Two qubits with YY coupling, and two modes with bond coupling

With Pauli matrices X, Y, Z and untruncated oscillators a and b, in units of a's quantum,
H = 1.5(Z₁ + Z₂) + 0.5Y₁Y₂ + a†a + 2b†b + 0.3Y₁Y₂(a + a†) + 0.6Y₁Y₂(b + b†).
Bound the ground energy E from below, by sums of squares and by constraints on the ground state's moments.

Bounds are rounded outwards (lower ones down, upper ones up). Gaps and percentages come from the printed numbers, unless stated otherwise.

H is real and commutes with Z₁Z₂ and the relabelling (2 → 1, 1 → 2). A Ritz state with up to 6 quanta gives E ≤ −3.10656269, which is S ≈ 0.0652 below the uncoupled level at −3.0414. Dropping the squares A†A with A = 0.3Y₁Y₂ + a and 2A†A with A = 0.3Y₁Y₂ + b leaves −0.27 + 1.5(Z₁ + Z₂) + 0.5Y₁Y₂, so E ≥ −3.3114, a gap of 3.1 S.

Any other squares A†A may be dropped too, if what remains acts on the qubits alone. Letting A combine a, a†, b, b† and qubit operators of the same symmetry gives −3.10742, closing 99.6% of that gap. No single further pair of terms, a symmetrized Pauli operator times a lowering and a raising operator, gains much.

Pruned and rounded, such a certificate is H = R + Σ Qᵢⱼvᵢ†vⱼ, with Q positive semidefinite and given by its lower triangle:
v = (Z₁ + Z₂, X₁X₂, i(X₁Y₂ + Y₁X₂), Y₁Y₂, a, a†, b, b†),
Q = [0.013; 0.058, 0.509; −0.062, −0.312, 0.375; −0.062, −0.096, 0.438, 0.821; 0.011, 0.056, 0.063, 0.233, 0.988; −0.011, −0.056, 0.063, 0.067, 0, 0.012; 0.019, 0.096, 0.11, 0.48, −0.019, −0.006, 1.966; −0.019, −0.096, 0.11, 0.12, 0.006, 0.019, 0, 0.034].
Expanding reproduces H's terms with oscillators, for example:
Y₁Y₂a: 0.233 + 0.067 = 0.3
Y₁Y₂b: 0.48 + 0.12 = 0.6
a†a: 0.988 + 0.012 = 1
b†b: 1.966 + 0.034 = 2
Z₁a: 0.011 − 0.011 = 0
Z₁b: 0.019 − 0.019 = 0
X₁X₂a: 0.056 − 0.056 = 0
iX₁Y₂a: −0.063 + 0.063 = 0
X₁X₂b: 0.096 − 0.096 = 0
iX₁Y₂b: −0.11 + 0.11 = 0
What remains is R = −2.152 + 0.248X₁X₂ + 0.252Y₁Y₂ − 0.968Z₁Z₂, whose lowest eigenvalue gives E ≥ −3.124. This short version closes 91% of the first gap.

Allowing every A that is linear in the oscillators is the same as minimizing ⟨H⟩ over moments of degree 2 with all ⟨A†A⟩ ≥ 0, and gives −3.106579. An eigenstate also has ⟨[H, O]⟩ = 0, which that optimum violates. Of the most violated cases, these four gain most, with shares from unrounded bounds:
[H, Y₁Y₂b²] = −1.2b − 3i(X₁Y₂b² + Y₁X₂b²) − 4Y₁Y₂b² has the mean −5.5e-4. Imposed alone, it closes under 1% of what is left.
[H, X₁X₂b²] = 1.2Z₁Z₂b − 4X₁X₂b² + 3i(X₁Y₂b² + Y₁X₂b²) has the mean 5.5e-4. Imposed alone, it closes under 1% of what is left.
[H, X₁X₂b] = 0.6Z₁Z₂ − 2X₁X₂b + 3i(X₁Y₂b + Y₁X₂b) has the mean −2.1e-4. Imposed alone, it closes under 1% of what is left.
[H, Y₁Y₂b] = −0.6 − 3i(X₁Y₂b + Y₁X₂b) − 2Y₁Y₂b has the mean 2.1e-4. Imposed alone, it closes under 1% of what is left.
A ground state has ⟨O†[H, O]⟩ ≥ 0 as well, since O cannot lower its energy. The cases that limit the fourth moments are
O = a²: ⟨0.6Y₁Y₂a†²a + 2a†²a²⟩ ≤ 0.
O = ab: ⟨0.6Y₁Y₂a†b†a + 0.3Y₁Y₂a†b†b + 3a†b†ab⟩ ≤ 0.
O = b²: ⟨1.2Y₁Y₂b†²b + 4b†²b²⟩ ≤ 0.

In the table O runs over the products whose commutator fits the degree, and ⟨Oᵢ†[H, Oⱼ]⟩ is a positive matrix. A row keeps the bound from a subset of its constraints if that came out higher.
constraints | moments | lower bound | gap/S | time
degree 2: squares | 50 | −3.106579 | 2.5e-4 | 20 ms
and [H, O] | 50 | −3.1065698 | 1.1e-4 | 20 ms
and O†[H, O] | 50 | −3.1065698 | 1.1e-4 | 70 ms
degree 4: squares alone | 221 | −3.106579 | 2.5e-4 | 0.1 s
and O†[H, O] for O = a², ab, b² | 221 | −3.10656273 | 6.1e-7 | 0.1 s
and [H, O] | 221 | −3.10656271* | 3.1e-7 | 0.1 s
and O†[H, O] | 221 | −3.10656271* | 3.1e-7 | 0.6 s
*Proved, but the solver was too inaccurate to tell whether these constraints give more.
Squares of degree 4 alone gain nothing, as their quartic terms cannot cancel. The solver's residuals are bounded with the ground state's ‖aᵏψ‖ ≤ 0.3ᵏ and ‖bᵏψ‖ ≤ 0.3ᵏ, which follow from taking those powers for O. Maximizing ⟨H⟩ under the last row's constraints gives E ≤ −3.1065626 with no trial state.

With ⟨H⟩ held below the Ritz bound, the sixth row encloses these moments of the equal mixture of ground states:
moment | first row's optimum (uncertified) | proved
⟨Z₁⟩ | −0.967 | [−0.9675, −0.9674]
⟨Y₁Y₂⟩ | −0.187 | [−0.1867, −0.1866]
⟨Y₁Y₂a⟩ | −0.054 | [−0.0542, −0.0541]
⟨Y₁Y₂b⟩ | −0.085 | [−0.0855, −0.0854]
⟨a²⟩ | 0.016 | [0.0162, 0.0163]
⟨a†a⟩ | 0.005 | [0.0054, 0.0055]
⟨b†b⟩ | 0.009 | [0.0094, 0.0095]